Lowest energy at 3/2 flux quanta per cell in a rectangular lattice with plane group p2mm

A spinless charge in the infinite plane has H = (−i∇ − A)² + V, with

V = −0.2 C₁ + 0.2 C₂
C₁ = cos y
C₂ = cos x cos 2y

The coordinates are the phases bᵢ·r of the cell's reciprocal basis, so ∇² = ∂x² + 0.5∂y², with energies in units of ħ²b₁²/2m. Reciprocal vectors G = (h, j) have integer entries, and |G|² = h² + 0.5j². Lengths are in units of 1/b₁. The field B = curl A is uniform, and B times the cell's area is 2π × 3/2. Bound the bottom E₀ of the spectrum.

Bounds are rounded outwards (lower ones down, upper ones up) unless marked ≈, and the factors exp(−X/2) and √(1 − exp(−X)) below are rounded up. Percentages come from the printed numbers.

The cell's area is 4π²/√0.5, so B ≈ 0.1688093, and without V the Landau levels are (2n + 1)B. Term by term, V ≥ v = −(0.2×1 + 0.2×1) = −0.4. Hence E₀ ≥ B + v ≥ −0.232. By the diamagnetic inequality, E₀ is also at least its value with no field, which plane waves put above −0.042. To mix the two, let K = (−i∇ − A)² ≥ B and write H = 0.6K + (0.4K + V). The bracket is at least the bottom of −0.4∇² + V, which plane waves put above −0.086. So E₀ ≥ 0.6B − 0.086 ≥ 0.015, better than either.

Let P project on the lowest Landau level. It turns a wave exp(iG·r) into exp(−X/2) times a unitary, with X = |G|²/2B. These are the waves of V and V²:

wave | G² | sum of coefficients' sizes ≤ | X | exp(−X/2) ≤
C₁ | 0.5 | 1 | 1.481 | 0.477
C₂ | 3 | 1 | 8.89 | 0.012
C₃ = cos x cos y | 1.5 | 1 | 4.44 | 0.109
C₄ = cos 2y | 2 | 1 | 5.92 | 0.052
C₅ = cos 2x | 4 | 1 | 11.8 | 0.003
C₆ = cos x cos 3y | 5.5 | 1 | 16.3 | 0.001
C₇ = cos 4y | 8 | 1 | 23.7 | 0.001
C₈ = cos 2x cos 4y | 12 | 1 | 35.5 | 0.001

So ‖PVP‖ ≤ 0.2×0.477 + 0.2×0.012 = 0.0978. Each wave leaks out of the level with amplitude √(1 − exp(−X)), so the squared coupling to higher levels is at most (0.2×0.879 + 0.2×1)² ≤ 0.1413. It's also at most ‖PV²P‖, and
V² = 0.03 − 0.04 C₃ + 0.02 C₄ + 0.01 C₅ − 0.04 C₆ + 0.01 C₇ + 0.01 C₈
makes that at most 0.03 + 0.04×0.109 + 0.02×0.052 + 0.01×0.003 + 0.04×0.001 + 0.01×0.001 + 0.01×0.001 ≤ 0.0355. The two blocks of H are at least B − 0.0978 ≥ 0.0710 and 3B + v ≥ 0.1064. The 2×2 matrix with that diagonal and squared coupling 0.0355 gives E₀ ≥ −0.101, which is no improvement. From above, the level's Gaussian state damps each wave by exp(−X). Centred at (1, 0)π, where C₁ ≈ 1.00 and C₂ ≈ −1.00, it gives E₀ ≤ 0.124.

The unitaries for (1, 0) and (0, 1) commute up to exp(±2πi × 2/3), so they reduce to 3×3 clock and shift matrices, times phases exp(iθ₁) and exp(iθ₂). Now let P keep N levels. At each θ, Ritz's method gives an upper bound. Any E < (2N + 1)B + v is a lower one if no eigenvalue falls below it on subtracting [PV²P − (PVP)²]/[(2N + 1)B + v − E] (Schur). The best state's energy is stationary in θ, so a grid of half-spacing δ misses it by at most ½Σ|V(G)|(|h| + |j|)²δ² ≈ 1.00δ², an allowance that the lower bounds include.

N | (2N + 1)B + v | E₀ ≥ | E₀ ≤ | width/(B − E₀) | allowance for θ | time
1 | 0.11 | −0.064 | 0.074 | 123% | 0.0034 | 0.2 s
2 | 0.44 | 0.021 | 0.074 | 47% | 0.00038 | 0.7 s
4 | 1.12 | 0.049 | 0.062 | 12% | 4.2×10⁻⁵ | 2.5 s
8 | 2.47 | 0.0552 | 0.0584 | 2.8% | 4.2×10⁻⁵ | 4.0 s
20 | 6.52 | 0.056175 | 0.056227 | 0.046% | 4.2×10⁻⁵ | 11 s

So 0.056175 ≤ E₀ ≤ 0.056227, and the lattice lowers the energy by between 0.112582 and 0.112635. The lowest level's upper bound alone finds 84% of the proved 0.112582. At other fields:

flux quanta | B | E₀ | B − E₀
0 | 0 | [−0.042, −0.041] | [0.041, 0.042]
1 | 0.1125 | [0.016, 0.020] | [0.092, 0.097]
3/2 | 0.1688093 | [0.056175, 0.056227] | [0.112582, 0.112635]
4 | 0.4502 | [0.291, 0.292] | [0.158, 0.160]